Foreseeing from small pieces where a 2-RDM bound needs help: 10 electrons in 8 orbitals of diazirine with its C–H4 and C–H5 bonds stretched to 1.30 Å

Diazirine (CH₂N₂, SMILES C1N=N1, with its heavy atoms numbered from the left), with its C–H4 and C–H5 bonds stretched from 1.08 to 1.30 Å. Bond lengths in Å: N2–N3 1.22. We keep 10 electrons in 8 localized RHF/def2-SVP orbitals, and freeze the other 12. Filled in the mean field: 1 = sp(N2), 2 = sp(N3), 3 = σ(C–H4), 4 = σ(C–H5), 5 = π(N2–N3). Empty: 6 = π*(N2–N3), 7 = σ*(C–H4), 8 = σ*(C–H5).

H = Σ h_pq E_pq + ½ Σ (pq|rs)(E_pq E_rs − δ_qr E_ps), where E_pq = a_p†a_q + b_p†b_q, and a and b annihilate up and down electrons. Our bounds are for this finite model, defined by these rounded integrals, with h_pq = h_qp, (pq|rs) = (qp|rs) = (rs|pq) and all others zero. Repulsion integrals under 10 were replaced by their mean field. All energies are in millihartree.
h11 = −3859, h22 = −3859, h33 = −3480, h44 = −3480, h55 = −3964, h66 = −3711, h77 = −2853, h88 = −2853, h12 = 1, h34 = −128, h35 = −122, h37 = −415, h38 = −5, h45 = 122, h47 = −5, h48 = −415, h57 = 92, h58 = −92, h78 = 80
(11|11) = 772, (11|22) = 283, (11|33) = 234, (11|44) = 234, (11|55) = 465, (11|66) = 509, (11|77) = 241, (11|88) = 241, (22|22) = 772, (22|33) = 234, (22|44) = 234, (22|55) = 465, (22|66) = 509, (22|77) = 241, (22|88) = 241, (33|33) = 641, (33|44) = 362, (33|55) = 270, (33|66) = 259, (33|77) = 594, (33|88) = 370, (44|44) = 641, (44|55) = 270, (44|66) = 259, (44|77) = 370, (44|88) = 594, (55|55) = 534, (55|66) = 546, (55|77) = 278, (55|88) = 278, (66|66) = 587, (66|77) = 267, (66|88) = 267, (77|77) = 599, (77|88) = 379, (88|88) = 599
(15|15) = 38, (16|16) = 59, (25|25) = 38, (26|26) = 59, (34|34) = 13, (37|37) = 155, (38|38) = 18, (47|47) = 18, (48|48) = 155, (56|56) = 171, (57|57) = 11, (58|58) = 11, (78|78) = 20
(11|35) = 12, (11|37) = 35, (11|45) = −12, (11|48) = 35, (11|56) = 163, (11|57) = −34, (11|58) = 34, (11|67) = −29, (11|68) = 29, (11|78) = −21, (22|35) = 12, (22|37) = 35, (22|45) = −12, (22|48) = 35, (22|56) = −163, (22|57) = −34, (22|58) = 34, (22|67) = 29, (22|68) = −29, (22|78) = −21, (33|34) = 16, (33|35) = −15, (33|37) = 17, (33|38) = −17, (33|47) = 33, (33|48) = 91, (33|57) = 35, (33|58) = −13, (44|34) = 16, (44|37) = 91, (44|38) = 33, (44|45) = 15, (44|47) = −17, (44|48) = 17, (44|57) = 13, (44|58) = −35, (55|35) = 17, (55|37) = 43, (55|38) = −13, (55|45) = −17, (55|47) = −13, (55|48) = 43, (55|57) = −34, (55|58) = 34, (55|78) = −27, (66|35) = 16, (66|37) = 43, (66|38) = −12, (66|45) = −16, (66|47) = −12, (66|48) = 43, (66|57) = −40, (66|58) = 40, (66|78) = −27, (77|34) = 11, (77|35) = −13, (77|38) = −16, (77|47) = 26, (77|48) = 98, (77|57) = 36, (77|58) = −12, (88|34) = 11, (88|37) = 98, (88|38) = 26, (88|45) = 13, (88|47) = −16, (88|57) = 12, (88|58) = −36
(15|16) = 46, (16|26) = −12, (25|26) = −46, (34|37) = 16, (34|38) = 11, (34|47) = 11, (34|48) = 16, (35|37) = 17, (37|48) = 42, (37|57) = −10, (37|78) = −15, (38|78) = 14, (45|48) = −17, (47|78) = 14, (48|58) = 10, (48|78) = −15, (56|67) = −29, (56|68) = 29

We want to raise a lower bound on the energy E of the lowest singlet. In a large molecule, trying every condition would be too slow. Can small pieces of it, as in the method of increments, tell us which to add? The variational 2-RDM (two-electron reduced density matrix) lower bound, or bootstrap, is a semidefinite program. Its unknowns are the one- and two-body moments (expectation values), and it minimizes ⟨H⟩ under conditions that the true state meets. The moments that it finds, the minimizer, need not be those of any state. They can be taken real, and averaged over spin rotations and the changes of orbitals' signs that leave H unchanged. We start with the sum rules ⟨N⟩ = 10, ⟨E_pq N⟩ = 10⟨E_pq⟩ and ⟨S²⟩ = 0, and with ⟨O†O⟩ ≥ 0 for every O that removes two electrons (the P condition), adds two (Q) or moves one (G). At each step we try several further conditions, and keep the cheapest that gains at least nine tenths as much as the best.

For orbital 1, say, α1 = a1†a1, β1 = b1†b1, α1′ = 1 − α1, n1 = E11, m1 = 2 − n1, S1 is its spin, and z1 and d1 project on zero and double occupation. A configuration lists the number of electrons in each orbital. The upper bound comes from a trial state, here the lowest singlet eigenvector, at −21982.186. Its main configurations, with their weights rounded down, are 22222000 92.0%, 22220200 4.4%, 22022020 1.2%, 22202002 1.2%, 20222200 0.16%, 02222200 0.16%. Numbers are computed in floating point unless they are called proved. Proved bounds are rounded outwards. Unproved energies and gains can be off by 1 in their last digit, as we round them so that they add up. Working uses the printed numbers, an expectation value given without working uses the unrounded moments, and a 0 may be a small number rounded.

We group each empty orbital with the filled one with which it has the largest exchange integral (pq|pq), which gives {1}, {2}, {3,7}, {4,8} and {5,6}. A piece is a few of these groups, with the other orbitals frozen at their mean-field occupations. P, Q and G are exact for two electrons or two holes, so the error starts with pairs of groups. We compare them with the lowest singlet of each such piece that has two to four empty orbitals.
piece | filled orbitals | largest integral that excites both | gap
{3,4,7,8} | σ(C–H4) and σ(C–H5) | (37|48) = 42 | 0.718
{3,5,6,7} | σ(C–H4) and π(N2–N3) | (37|57) = −10 | 0.062
{4,5,6,8} | σ(C–H5) and π(N2–N3) | (48|58) = 10 | 0.062
If these errors simply added, the whole bound's would be 0.842.

Step 1. P, Q and G give −21984.381, which leaves a gap of 2.195. We show a few of the moments, rounded, in units of 10⁻⁴. We mostly pick ones that differ a lot from the trial state's, or that a test below depends on.
moment | meaning | trial state | minimizer
m4n8 | holes in σ(C–H5) times electrons in σ*(C–H5) | 580 | 622
n6n7 | electrons in π*(N2–N3) times electrons in σ*(C–H4) | 30 | 293
n6n8 | electrons in π*(N2–N3) times electrons in σ*(C–H5) | 30 | 293
E75 | an electron from π(N2–N3) to σ*(C–H4) | −203 | −160
E43² | a pair from σ(C–H4) to σ(C–H5) | 36 | 110
E65E76 | electrons from π(N2–N3) to π*(N2–N3) and from π*(N2–N3) to σ*(C–H4) | −2 | 49
E65E86 | electrons from π(N2–N3) to π*(N2–N3) and from π*(N2–N3) to σ*(C–H5) | 2 | −49
Against the trial state, the minimizer changes the terms of H that move no electrons by +4.65. Among the others, it saves most on moving an electron from π(N2–N3) to σ*(C–H4) (−0.77), then an electron from π(N2–N3) to σ*(C–H5) (−0.77), then a pair from σ(C–H4) to σ*(C–H4) (−0.76).
With K = n6 + n7 + n8 electrons excited, ⟨K(K − 1)⟩/⟨K⟩ would be 1 for double excitations alone. It is 1.08 in the trial state and 1.83 in the minimizer, whose excitations come in larger bunches.

To find the numbered tests, we scan thousands of simple inequalities at the minimizer, and pick a few that it breaks, favouring short ones with a large estimated gain.

Erdahl's T2 condition is ⟨O†O + OO†⟩ ≥ 0 for any sum O of products of a creator followed by two annihilators. The three-body terms cancel.
(1) This tests the amplitude for moving an electron from π(N2–N3) to σ*(C–H5) with the T2 operators u = b5†a5a8, v = b6†a5a6 and w = b6†a6a7, writing (u,v) for ⟨u†v + vu†⟩.
(u,u) = ⟨α5β5′α8 + α5′β5α8′⟩ = ⟨½ m5 − z5 + ⅔ S5·S8⟩ = ½(955) − 467 + ⅔(−1) ≈ 9.8
(v,v) = ⟨α5α6β6′ + α5′α6′β6⟩ = ⟨½ n6 − d6 + ⅔ S5·S6⟩ = ½(1037) − 505 + ⅔(−4) ≈ 10.8
(w,w) = ⟨α6β6′α7 + α6′β6α7′⟩ = ⟨½ n6 − d6 + ⅔ S6·S7⟩ = ½(1037) − 505 + ⅔(−3) = 11.5
(u,v) = ⟨−a8†b6†b5a6⟩ = ⟨−⅙ E85n6 − ⅓ E65E86⟩ = −⅙(−36) − ⅓(−49) ≈ 22.3
(u,w) = 0
(v,w) = ⟨−a7†a5α6 + a7†a5β6⟩ = ⟨⅙ E75n6 + ⅓ E65E76⟩ = ⅙(36) + ⅓(49) ≈ 22.3
For O = u − v + w, (O,O) = 9.8 + 10.8 + 11.5 − 2(22.3) + 2(0) − 2(22.3) ≈ −57, which is impossible. The trial state gives 8.8.

T1 is like T2, but for products of three annihilators.
(2) This tests the amplitude for moving a pair from σ(C–H4) to σ(C–H5) with the T1 operators u = a4b4a8 and v = a3b3a8.
(u,u) = ⟨α4β4α8 + α4′β4′α8′⟩ = ⟨½ n8 + z4 − ½ m4n8⟩ = ½(332) + 151 − ½(622) = 6
(v,v) = ⟨α3β3α8 + α3′β3′α8′⟩ = ⟨½ n8 + z3 − ½ m3n8⟩ = ½(332) + 151 − ½(171) = 231.5
(u,v) = ⟨a4†b4†b3a3⟩ = ⟨½ E43²⟩ = ½(110) = 55
For O = 5u − v, (O,O) = 25(6) + 231.5 − 10(55) = −168.5, which is impossible. The trial state gives 192.

Braces limit O to some orbitals. Doublet or quartet limits O to that spin. We can ask that a few orbitals have a positive reduced density matrix, with only the electron numbers and spins that the other orbitals can complete. Its higher moments are new unknowns, shared with any other condition on those orbitals.
A condition's cost is its number of Lagrange multipliers: one for an equation or inequality, and r(r + 1)/2 for each spin block with r rows, which makes 6304 for P, Q and G. Its gain is the rise in the bound when we add it and solve again. Its gain in its piece is defined in the same way, for the piece made of its own orbitals, with the conditions kept so far that lie there.
condition | cost | gain in its piece | gain
T1 on {3,4,7,8} | 220 | 0.663 | 0.454
T1 on {3,5,6,7} | 220 | 0.061 | 0.153
T1 on {4,5,6,8} | 220 | 0.061 | 0.153
quartet T2 on {3,4,7,8} | 300 | 0.663 | 0.518
quartet T2 on {4,5,6,8} | 300 | 0.061 | 0.279
density matrix of {3,5,6,7} | 902 | 0.062 | 0.389
We keep quartet T2 on {3,4,7,8}, and the gap falls to 1.677.

Step 2.
moment | meaning | trial state | minimizer
m5n8 | holes in π(N2–N3) times electrons in σ*(C–H5) | 38 | 199
n6n7 | electrons in π*(N2–N3) times electrons in σ*(C–H4) | 30 | 267
n6n8 | electrons in π*(N2–N3) times electrons in σ*(C–H5) | 30 | 267
E75 | an electron from π(N2–N3) to σ*(C–H4) | −203 | −187
E65E76 | electrons from π(N2–N3) to π*(N2–N3) and from π*(N2–N3) to σ*(C–H4) | −2 | 50
⟨K(K − 1)⟩/⟨K⟩ is 1.71, against 1.08 in the trial state.

The negative eigenvalues of the whole T1 matrix, over spin orbitals, add up to −1564 in those units, with most weight on products of the orbitals 367 (11%), 468 (11%), 357 (10%) and 458 (10%). Those of T2 add up to −6443, led by 6†56 (4%), 5†36 (4%), 5†46 (4%) and 5†37 (3%).

(3) This tests the amplitude for moving an electron from π(N2–N3) to σ*(C–H4) with the T2 operators u = b5†a5a7, v = b6†a5a6 and w = b6†a6a8.
(u,u) = ⟨α5β5′α7 + α5′β5α7′⟩ = ⟨½ m5 − z5 + ⅔ S5·S7⟩ = ½(961) − 468 + ⅔(0) = 12.5
(v,v) = ⟨α5α6β6′ + α5′α6′β6⟩ = ⟨½ n6 − d6 + ⅔ S5·S6⟩ = ½(1041) − 507 + ⅔(−4) ≈ 10.8
(w,w) = ⟨α6β6′α8 + α6′β6α8′⟩ = ⟨½ n6 − d6 + ⅔ S6·S8⟩ = ½(1041) − 507 + ⅔(−6) = 9.5
(u,v) = ⟨−a7†b6†b5a6⟩ = ⟨−⅙ E75n6 − ⅓ E65E76⟩ = −⅙(36) − ⅓(50) ≈ −22.7
(u,w) = 0
(v,w) = ⟨−a8†a5α6 + a8†a5β6⟩ = ⟨⅙ E85n6 + ⅓ E65E86⟩ = ⅙(−36) + ⅓(−50) ≈ −22.7
For O = u + v + w, (O,O) = 12.5 + 10.8 + 9.5 + 2(−22.7) + 2(0) + 2(−22.7) = −58, which is impossible. The trial state gives 8.8.

(4) This tests the amplitude for moving an electron from σ(C–H4) to σ(C–H5) with the T1 operators u = a4a5a8, v = a3a5a7 and w = a3a5a8.
(u,u) = ⟨α4α5α8 + α4′α5′α8′⟩ = ⟨½ n8 + ¼ m4m5 − ¼ m4n8 − ¼ m5n8 + ⅓ S4·S5 + ⅓ S4·S8 + ⅓ S5·S8⟩ = 2
(v,v) = ⟨α3α5α7 + α3′α5′α7′⟩ = ⟨½ n7 + ¼ m3m5 − ¼ m3n7 − ¼ m5n7 + ⅓ S3·S5 + ⅓ S3·S7 + ⅓ S5·S7⟩ = 2
(w,w) = ⟨α3α5α8 + α3′α5′α8′⟩ = ⟨½ n8 + ¼ m3m5 − ¼ m3n8 − ¼ m5n8 + ⅓ S3·S5 + ⅓ S3·S8 + ⅓ S5·S8⟩ = 131
(u,v) = ⟨a4†a8†a7a3⟩ = ⟨⅙ E43E87 − ⅙ E83E47⟩ = 0
(u,w) = ⟨−a4†a3α5′ + a4†a3α8⟩ = ⟨−⅙ E43m5 + ⅙ E43n8 − ⅙ E45E53 − ⅙ E83E48⟩ = 54
(v,w) = ⟨a8†a7 − a8†a7α3′ − a8†a7α5′⟩ = ⟨½ E87 − ⅙ E87m3 − ⅙ E87m5 − ⅙ E83E37 − ⅙ E85E57⟩ = 33
For O = 3u + 2v − w, (O,O) = 9(2) + 4(2) + 131 + 12(0) − 6(54) − 4(33) = −299, which is impossible. The trial state gives 107.

T2′ extends T2 by letting each of its two squares add its own single annihilators, on any of the same orbitals, to O.
condition | cost | gain in its piece | gain
T1 on {3,4,7,8} | 220 | 0.000 | 0.035
T1 on {4,5,6,8} | 220 | 0.061 | 0.138
quartet T2 on {3,5,6,7} | 300 | 0.061 | 0.228
T1 on {1,3,5,6,7} | 875 | 0.124 | 0.139
density matrix of {3,4,7,8} | 902 | 0.055 | 0.348
density matrix of {3,5,6,7} | 902 | 0.062 | 0.320
density matrix of {4,5,6,8} | 902 | 0.062 | 0.320
quartet T2 on {1,3,5,6,7} | 1275 | 0.128 | 0.229
T2′ on {3,4,7,8} | 2928 | 0.050 | 0.273
The last addition has cut the gain of T1 on {3,4,7,8} from 0.454 to 0.035. We keep the density matrix of {3,4,7,8}, and the gap falls to 1.329.

Step 3.
moment | meaning | trial state | minimizer
n6n7 | electrons in π*(N2–N3) times electrons in σ*(C–H4) | 30 | 266
n6n8 | electrons in π*(N2–N3) times electrons in σ*(C–H5) | 30 | 266
E75 | an electron from π(N2–N3) to σ*(C–H4) | −203 | −197
E85n6 | an electron from π(N2–N3) to σ*(C–H5), times electrons in π*(N2–N3) | −3 | −33
E65E86 | electrons from π(N2–N3) to π*(N2–N3) and from π*(N2–N3) to σ*(C–H5) | 2 | −39
⟨K(K − 1)⟩/⟨K⟩ is 1.66, against 1.08 in the trial state.

(5) This tests the amplitude for moving an electron from π(N2–N3) to σ*(C–H5) with the T2 operators u = b6†a5a6 and v = b6†a6a8.
(u,u) = ⟨α5α6β6′ + α5′α6′β6⟩ = ⟨½ n6 − d6 + ⅔ S5·S6⟩ = ½(1027) − 505 + ⅔(−3) = 6.5
(v,v) = ⟨α6β6′α8 + α6′β6α8′⟩ = ⟨½ n6 − d6 + ⅔ S6·S8⟩ = ½(1027) − 505 + ⅔(−4) ≈ 5.8
(u,v) = ⟨−a8†a5α6 + a8†a5β6⟩ = ⟨⅙ E85n6 + ⅓ E65E86⟩ = ⅙(−33) + ⅓(−39) = −18.5
For O = u + v, (O,O) = 6.5 + 5.8 + 2(−18.5) = −24.7, which is impossible. The trial state gives 0.1.

From here on, if no candidate gains much, we also try T2′ on one or two pieces of three groups, which we pick by an estimate on the whole molecule.
condition | cost | gain in its piece | gain
T1 on {3,5,6,7} | 220 | 0.061 | 0.117
density matrix of {3,5,6,7} | 902 | 0.062 | 0.383
density matrix of {4,5,6,8} | 902 | 0.062 | 0.383
quartet T2 on {2,3,4,7,8} | 1275 | 0.000 | 0.007
quartet T2 on {2,4,5,6,8} | 1275 | 0.128 | 0.237
T2′ on {3,4,7,8} | 2928 | 0.000 | 0.000
The last addition has raised the gain of the density matrix of {3,5,6,7} from 0.320 to 0.383. We keep the density matrix of {3,5,6,7}, and the gap falls to 0.946.

Step 4.
moment | meaning | trial state | minimizer
m4n6 | holes in σ(C–H5) times electrons in π*(N2–N3) | 38 | 191
n6n8 | electrons in π*(N2–N3) times electrons in σ*(C–H5) | 30 | 198
E84² | a pair from σ(C–H5) to σ*(C–H5) | −2329 | −2360
E85n6 | an electron from π(N2–N3) to σ*(C–H5), times electrons in π*(N2–N3) | −3 | −16
E65E86 | electrons from π(N2–N3) to π*(N2–N3) and from π*(N2–N3) to σ*(C–H5) | 2 | −28
Against the trial state, the minimizer changes the terms of H that move no electrons by +2.43. Among the others, it saves most on moving a pair from σ(C–H5) to σ*(C–H5) (−0.48), then an electron from π(N2–N3) to σ*(C–H5) (−0.45), then two electrons from σ(C–H4) and σ(C–H5) to σ*(C–H4) and σ*(C–H5) (−0.39).
⟨K(K − 1)⟩/⟨K⟩ is 1.36, against 1.08 in the trial state.

The negative eigenvalues of T1 add up to −407, led by 357 (12%), 458 (11%), 367 (10%) and 468 (7%). Those of T2 add up to −2161, led by 6†56 (4%), 5†48 (4%), 6†48 (3%) and 5†56 (3%).

(6) This tests the amplitude for moving an electron from π(N2–N3) to σ*(C–H5) with the T2 operators u = b6†a5a6, v = b6†a6a8 and w = b8†a7a8.
(u,u) = ⟨α5α6β6′ + α5′α6′β6⟩ = ⟨½ n6 − d6 + ⅔ S5·S6⟩ = ½(1022) − 506 + ⅔(−1) ≈ 4.3
(v,v) = ⟨α6β6′α8 + α6′β6α8′⟩ = ⟨½ n6 − d6 + ⅔ S6·S8⟩ = ½(1022) − 506 + ⅔(−2) ≈ 3.7
(w,w) = ⟨α7α8β8′ + α7′α8′β8⟩ = ⟨½ n8 − d8 + ⅔ S7·S8⟩ = ½(324) − 150 + ⅔(0) = 12
(u,v) = ⟨−a8†a5α6 + a8†a5β6⟩ = ⟨⅙ E85n6 + ⅓ E65E86⟩ = ⅙(−16) + ⅓(−28) = −12
(u,w) = 0
(v,w) = ⟨−a6†b8†b6a7⟩ = ⟨−⅙ E87n6 − ⅓ E67E86⟩ = −⅙(15) − ⅓(5) ≈ −4.2
For O = 3u + 3v + w, (O,O) = 9(4.3) + 9(3.7) + 12 + 18(−12) + 6(0) + 6(−4.2) ≈ −157, which is impossible. The trial state gives 10.9.

condition | cost | gain in its piece | gain
T1 on {3,5,6,7} | 220 | 0.000 | 0.000
density matrix of {4,5,6,8} | 902 | 0.062 | 0.293
quartet T2 on {2,3,4,7,8} | 1275 | 0.000 | 0.000
quartet T2 on {3,4,5,6,7,8} | 4095 | 0.240 | 0.490
T2′ on {2,3,5,6,7} | 10455 | 0.001 | 0.000
We keep quartet T2 on {3,4,5,6,7,8}, and the gap falls to 0.456.

Step 5.
moment | meaning | trial state | minimizer
m4n6 | holes in σ(C–H5) times electrons in π*(N2–N3) | 38 | 66
n6n7 | electrons in π*(N2–N3) times electrons in σ*(C–H4) | 30 | 62
n6n8 | electrons in π*(N2–N3) times electrons in σ*(C–H5) | 30 | 63
E84² | a pair from σ(C–H5) to σ*(C–H5) | −2329 | −2341
E73E84 | electrons from σ(C–H4) to σ*(C–H4) and from σ(C–H5) to σ*(C–H5) | −790 | −812

condition | cost | gain in its piece | gain
T1 on {3,4,7,8} | 220 | 0.000 | 0.000
quartet T2 on {4,5,6,8} | 300 | 0.061 | 0.000
T1 on {1,3,5,6,7} | 875 | 0.000 | 0.000
density matrix of {4,5,6,8} | 902 | 0.062 | 0.012
quartet T2 on {1,3,4,7,8} | 1275 | 0.000 | 0.000
T2′ on {3,5,6,7} | 2928 | 0.000 | 0.000
T2′ on {1,4,5,6,8} | 10455 | 0.132 | 0.000
T2′ on {2,3,4,7,8} | 10455 | 0.000 | 0.003
T2′ on {2,3,5,6,7} | 10455 | 0.001 | 0.000
T2′ on {3,4,5,6,7,8} | 30201 | 0.170 | 0.369
We keep T2′ on {3,4,5,6,7,8}, and the gap falls to 0.087.

At three of the five steps, a condition with the largest gain in its piece also gained most in the whole. But at one of those steps it shared that largest gain with one that did worse in the whole. These five additions cost 36400. Leaving out each addition in turn would lose 0.000, 0.010, 0.000, 0.000 and 0.369. So quartet T2 on {3,4,5,6,7,8}, for one, could now be dropped. For comparison, P, Q and G would leave 0.431 with all of T1 at a cost of 15792, or 0.038 with all of T2′ at a cost of 164856.

For the conditions that we kept, the Lagrange multipliers write H as a constant plus terms with nonnegative expectation values (a sum-of-squares certificate, too long to print). Rounding them and the trial state, checking in exact arithmetic and rounding the result outwards proves −21982.274 ≤ E ≤ −21982.186.
Evaluating the certificate in the trial state shows where the remaining gap is, rounded so as to add up: 0.003 in P, 0.011 in Q, 0.020 in G, 0.005 in the density matrix of {3,4,7,8}, 0.005 in quartet T2 on {3,4,5,6,7,8} and 0.043 in T2′ on {3,4,5,6,7,8}. The other conditions have under 0.001 each.